Weighted clusters for the spin-1/2 Heisenberg model on the honeycomb lattice with third-neighbour bonds, J = (1, 0.4)

Spins 1/2 sit on the infinite honeycomb lattice with third-neighbour bonds. Its 2D cell has two sites (A1, A2), and A2(−1,0) is A2 shifted by (−1,0) cells. Each cell's six bonds form two symmetry classes:
class 1, J₁ = 1: A1–A2, A1–A2(−1,0), A1–A2(0,−1) (first neighbours, making a connected net)
class 2, J₂ = 0.4: A1–A2(1,−1), A1–A2(−1,1), A1–A2(−1,−1) (third neighbours, making separate nets)
H = Σ J Sᵢ·Sⱼ counts each bond once, with ħ = 1. Bound the ground-state energy per site, e.

Bounds are rounded outwards (lower ones down, upper ones up). Unless stated otherwise, gaps and percentages come from the printed numbers.

Let c₁, c₂ be the means of ⟨S·S⟩ over each class. Then e = 1.5 c₁ + 0.6 c₂. Adding angular momenta shows 3c₁ + c₂ ≥ −3/2 on a four-arm star (A1, A2, A2(−1,0), A2(0,−1), A2(1,−1)) and 3c₁ + 3c₂ ≥ −2 on a six-arm star (A1, A2, A2(−1,0), A2(0,−1), A2(1,−1), A2(−1,1), A2(−1,−1)). Multiplying by 0.45 and 0.05 and summing gives e ≥ −0.7750.

Any state bounds e from above. These repeat a unit along the given cell vectors, perhaps with commuting or disjoint gates on top, so that interval arithmetic can evaluate them on the infinite lattice.
optimized unit | repeated by | e ≤
two unentangled spins | (1,0) (0,1) | −0.525 + 10⁻⁶
two spins with 6 commuting gates exp(−iθSᶻSᶻ), one a bond, in local axes | (1,0) (0,1) | −0.6415
one 16-site cluster | (3,−2) (1,2) | −0.6271
one 16-site cluster joined by three 4-site gates | (3,−2) (1,2) | −0.6537

For Anderson's cluster bound, spread one cell's total couplings, 3 for c₁ and 1.2 for c₂, over the matching terms in a cluster, to make an operator W. Averaged over its symmetry copies, ⟨W⟩ = 2e in the ground state, so e ≥ λ/2 for its lowest eigenvalue λ. The weights can be tuned, and other terms added with weights that cancel over equivalent places, since neither changes that average. These are six of 49 clusters tried with tuned weights, each the best trade-off of bound and simplicity in its size range, except IV, picked as a weaker contrast:
I, A1 with four of its six neighbours: A1, A2, A2(−1,−1), A2(−1,0), A2(0,−1)
II, A1 with its six neighbours: A1, A2, A2(−1,0), A2(0,−1), A2(1,−1), A2(−1,1), A2(−1,−1)
III, A1 with its six neighbours and four further sites: A1, A2, A2(−1,−1), A2(−1,0), A2(0,−1), A2(1,−1), A2(−1,1), A1(1,−1), A1(−1,1), A1(−1,0), A1(0,−1)
IV, a class-2 hexagon with six of its 24 neighbours: A1, A2(1,−1), A1(2,0), A2(1,1), A1(0,2), A2(−1,1), A2, A1(1,0), A1(0,1), A2(1,0), A2(0,1), A1(1,1)
V, A1 with its six neighbours and six further sites: A1, A2, A2(−1,0), A2(0,−1), A2(1,−1), A2(−1,1), A2(−1,−1), A1(1,0), A1(−1,0), A1(0,1), A1(0,−1), A1(1,−1), A1(−1,1)
VI, a class-1 bond with its ten neighbours and four further sites: A1, A2, A1(1,1), A2(−1,−1), A1(1,0), A1(0,1), A2(−1,0), A2(0,−1), A1(1,−1), A1(−1,1), A2(1,−1), A2(−1,1), A1(−1,0), A1(0,−1), A2(1,0), A2(0,1)

The table has certified lower bounds on e, with the number of free weights in brackets. The gap is from a row's best bound to the best trial state's energy, relative to that energy's magnitude, 0.6537.
cluster | sites | bonds by class | equal weights | tuned weights | added pair terms | added four-site terms | gap | seconds
I | 5 | 3+1 | −0.7898 | −0.7898 (1) | −0.7891 (3) | −0.7891 (4) | 21% | <0.1
II | 7 | 3+3 | −0.7363 | none free | −0.7293 (1) | none free | 12% | <0.1
III | 11 | 11+7 | −0.7881 | −0.7249 (8) | −0.7188 (24) | not run | 10% | 0.4
IV | 12 | 12+9 | −0.7898 | −0.7547 (2) | −0.7367 (3) | −0.7309 (13) | 12% | 0.6
V | 13 | 15+9 | −0.7604 | −0.7187 (3) | −0.7120 (10) | −0.7112 (157) | 8.8% | 40
VI | 16 | 19+12 | −0.7561 | −0.7112 (8) | −0.6979 (26) | not run | 6.8% | 20
On VI, tuned weights close 44% of the gap from −0.7561 and added pair terms 13%. The 11 sites of III beat the 12 of IV by 0.0121.

Number the sites of VI from 1 to 16. Each row's terms share its weight evenly.
for | terms | equal weight | mean in a ground state of that W | tuned weight
c₁ | 1–2 | 3/19 | −0.322 | 0.64
c₁ | 1–7, 1–8, 2–5, 2–6 | 12/19 | −0.341 | 1.57
c₁ | 3–15, 3–16, 4–13, 4–14 | 12/19 | −0.459 | 0.02
c₁ | 5–11, 6–12, 7–10, 8–9 | 12/19 | −0.344 | 0.37
c₁ | 5–15, 6–16, 7–13, 8–14 | 12/19 | −0.384 | 0.34
c₁ | 9–11, 10–12 | 6/19 | −0.510 | 0.06
c₂ | 1–4, 2–3 | 0.2 | −0.265 | 0.33
c₂ | 1–11, 1–12, 2–9, 2–10 | 0.4 | −0.281 | 0.64
c₂ | 5–8, 6–7 | 0.2 | −0.239 | 0.13
c₂ | 5–16, 6–15, 7–14, 8–13 | 0.4 | −0.304 | 0.1
Equal weights let c₁ be −0.510 on 9–11 but −0.322 on the equivalent 1–2. Tuning gives these two terms the weights 0.030 and 0.64, and both means become −0.366 in a mixture of the tuned W's lowest states. For total Sᶻ = 0, 1, 2, 3, 4, W's lowest levels are −1.4223, −1.4075, −1.3759, −1.3223, −1.2306, and no other sector goes below the least of them. With these rounded weights, interval Cholesky factorization proves W ≥ −1.4223, so e ≥ −0.7112.

That optimum still tells apart operators that the lattice makes equivalent. Added terms equalize the sets (a), (b) and (c) in turn, each the best of up to four tried, using 13 of the 18 further free weights.
set | added terms | mean just before its turn | weight
(a) | S·S on 1–15, 1–16, 2–13, 2–14 | −0.198 | 0.386
(a) | S·S on 3–11, 3–12, 4–9, 4–10 | −0.295 | −0.171
(a) | S·S on 5–7, 6–8 | −0.224 | 0.153
(a) | S·S on 5–12, 6–11, 7–9, 8–10 | −0.243 | −0.175
(a) | S·S on 9–15, 10–16, 11–14, 12–13 | −0.288 | −0.193
(b) | S·S on 3–7, 3–8, 4–5, 4–6 | −0.265 | 0.21
(b) | S·S on 9–12, 10–11 | −0.340 | −0.111
(b) | S·S on 9–16, 10–15, 11–13, 12–14 | −0.317 | −0.099
(c) | S·S on 1–5, 1–6, 2–7, 2–8 | 0.226 | 0.675
(c) | S·S on 1–9, 1–10, 2–11, 2–12 | 0.223 | −1.039
(c) | S·S on 1–13, 1–14, 2–15, 2–16 | 0.226 | 0.338
(c) | S·S on 3–5, 3–6, 4–7, 4–8 | 0.230 | 0.339
(c) | S·S on 5–6, 7–8 | 0.226 | 0.116
(c) | S·S on 5–9, 6–10, 7–12, 8–11 | 0.224 | −0.605
(c) | S·S on 9–14, 10–13, 11–15, 12–16 | 0.228 | 0.047
(c) | S·S on 13–14, 15–16 | 0.241 | 0.129
The ten earlier weights are now 0.668, 1.692, 0.079, 0.212, 0.46, −0.111, 0.412, 0.346, 0.189, 0.253. With this rounding, W ≥ −1.3962, so e ≥ −0.6981, a gain of 0.0131. With unrounded weights, the three steps bring 56.8%, 21.6% and 21.6% of the gain. The table's −0.6979 comes from a separate certificate, with all 26 free weights tuned to seven decimals.

The best lower bound is the table's entry for VI with added pair terms, whose certificate isn't printed. So −0.6979 ≤ e ≤ −0.6537, which is 0.1287 to 0.1729 below the unentangled state's −0.525. Quantum Monte Carlo on 968 sites at temperature 1/40 gives an uncertified −0.6664 ± 0.0002, 71% of the way from the lower bound to the upper.
uncertified mean | optimum of cluster VI | best trial state | difference × coefficient in e
c₁ | −0.3603 | −0.3476 | 0.0191
c₂ | −0.2622 | −0.2208 | 0.0248
The last column adds up to 0.0439, which differs from cluster VI's gap of 0.0442 owing to rounding.

Retuning cluster V, without added terms, at other values of J₂ gives these bounds, beside its uncertified means:
J₂ | e ≥ | c₁ | c₂
−0.2 | −0.5327 | −0.38 | −0.11
0 | −0.5788 | −0.39 | −0.19
0.2 | −0.6423 | −0.38 | −0.23
0.6 | −0.8050 | −0.36 | −0.30
0.8 | −0.8986 | −0.34 | −0.32
1.2 | −1.1009 | −0.31 | −0.35
Used as a trial state at another J₂, the original ground state has energy e + (1.5 c₂)(J₂ − 0.4), which can't be below that row's bound. Since e ≤ −0.6537, J₂ = 1.2 gives c₂ ≥ (−1.1009 + 0.6537)/1.2 ≥ −0.373 and J₂ = −0.2 gives c₂ ≤ (−0.5327 + 0.6537)/(−0.9) ≤ −0.134.